An electron and a repulsive charge in a 60° sector: Temple and Lehmann bounds

In effective atomic units, H = −½∇² + 1/r acts in the 2D continuum region r < 2, 0 < φ < π/3, with ψ = 0 at r = 2 and ψ = 0 on the flat part of the boundary. Enclose E, the second level with the angular factor sin 3φ. Levels are counted within that sector.

Bounds, including intermediate ones, are rounded outwards (lower ones down, upper ones up). Gaps and percentages come from the printed numbers.

If E < ρ ≤ E₃, the third level, then (H − E)(H − ρ) ≥ 0. That gives Temple's E ≥ ⟨H⟩ − variance/(ρ − ⟨H⟩) whenever ⟨H⟩ < ρ. Since 1/r ≥ 0.5, and the third level without it is at least 21.17, E₃ ≥ 21.67. Rounding down, take ρ = 21.6.

The angular factor is an eigenfunction of the angular Laplacian with eigenvalue −9. Put r = 2x and write the radial function as r³ f(x). On 0 < x < 1,
  Hf = [−x f″ − 7f′ + 4f]/(8x).
The measure is x⁷ dx, and f needs f(1) = 0. The first three basis functions are
  f₁ = 1 − x,  Hf₁ = (11/8)/x − 1/2
  f₂ = x − x²,  Hf₂ = −(7/8)/x + 5/2 − ½x
  f₃ = x² − x³,  Hf₃ = −2 + (31/8)x − ½x²
i, j | ⟨fᵢ, fⱼ⟩ | ⟨fᵢ, Hfⱼ⟩ | ⟨Hfᵢ, Hfⱼ⟩
1, 1 | 1/360 | 71/4032 | 403/2688
1, 2 | 1/495 | 13/960 | 559/4032
2, 2 | 1/660 | 39/3520 | 809/5760
1, 3 | 1/660 | 17/1584 | 7069/53760
2, 3 | 1/858 | 73/7920 | 35801/253440
3, 3 | 1/1092 | 547/68640 | 9371/63360

The 2×2 secular equation 112ε² − 2409ε + 10296 = 0 has roots 5.8832 and 15.626 (rounded up), so E ≤ 15.626. Lehmann's vector, which maximizes the Temple bound, is near
  f = 3f₁ − 2f₂ = 3 − 5x + 2x²,
  Hf = (47/8)/x − 13/2 + x,
with ⟨H⟩ = 331/56 ≈ 5.9107 and variance 1.355. Subtracting 1.355/15.69 ≈ 0.0864 gives E ≥ 5.8243.
The 3×3 secular equation 2688ε³ − 133416ε² + 1765075ε − 6307756 = 0 has roots 5.8704, 12.990 and 30.774 (rounded up), so E ≤ 12.990. Lehmann's vector is near
  f = 16f₁ − 38f₂ + 21f₃ = 16 − 54x + 59x² − 21x³,
  Hf = (221/4)/x − 145 + (803/8)x − (21/2)x²,
with ⟨H⟩ = 80761/6216 ≈ 12.992 and variance 2.999. Subtracting 2.999/8.608 ≈ 0.348 gives E ≥ 12.644.

More polynomials close the gap, which is given relative to Δ = E₃ − E ≈ 9.40:
functions | Ritz upper | Temple with Ritz's vector | Lehmann lower | gap/Δ | seconds
2 | 15.7 | −12.7 | 5.8 | 1.1 | 0.002
3 | 12.99 | 12.63 | 12.66 | 0.035 | 0.003
4 | 12.94 | 12.09 | 12.67 | 0.029 | 0.004
5 | 12.8746 | 12.8675 | 12.8693 | 5.6e-4 | 0.004
7 | 12.873562 | 12.873518 | 12.873527 | 3.7e-6 | 0.009
9 | 12.873558464 | 12.873558345 | 12.873558368 | 1.0e-8 | 0.01

The lower bound that each floor gives, with three functions (the last is min Hψ/ψ for a polynomial with two nodes):
floor | ρ | Lehmann
potential's minimum | 21.67 | 12.668
local energy | 22.27 | 12.689
At ρ = 21.6, raising the lower bound from 12.66 to 12.873558368 closes 65% of the 3-function gap.

Local-energy bounds on the same level with ∂ψ/∂r = −σψ at r = 2:
σ | lower | upper
0 | 8.9075 | 8.9076
0.5 | 9.1959 | 9.1960
5 | 11.0003 | 11.0004
∞ (ψ = 0) | 12.8735 | 12.8736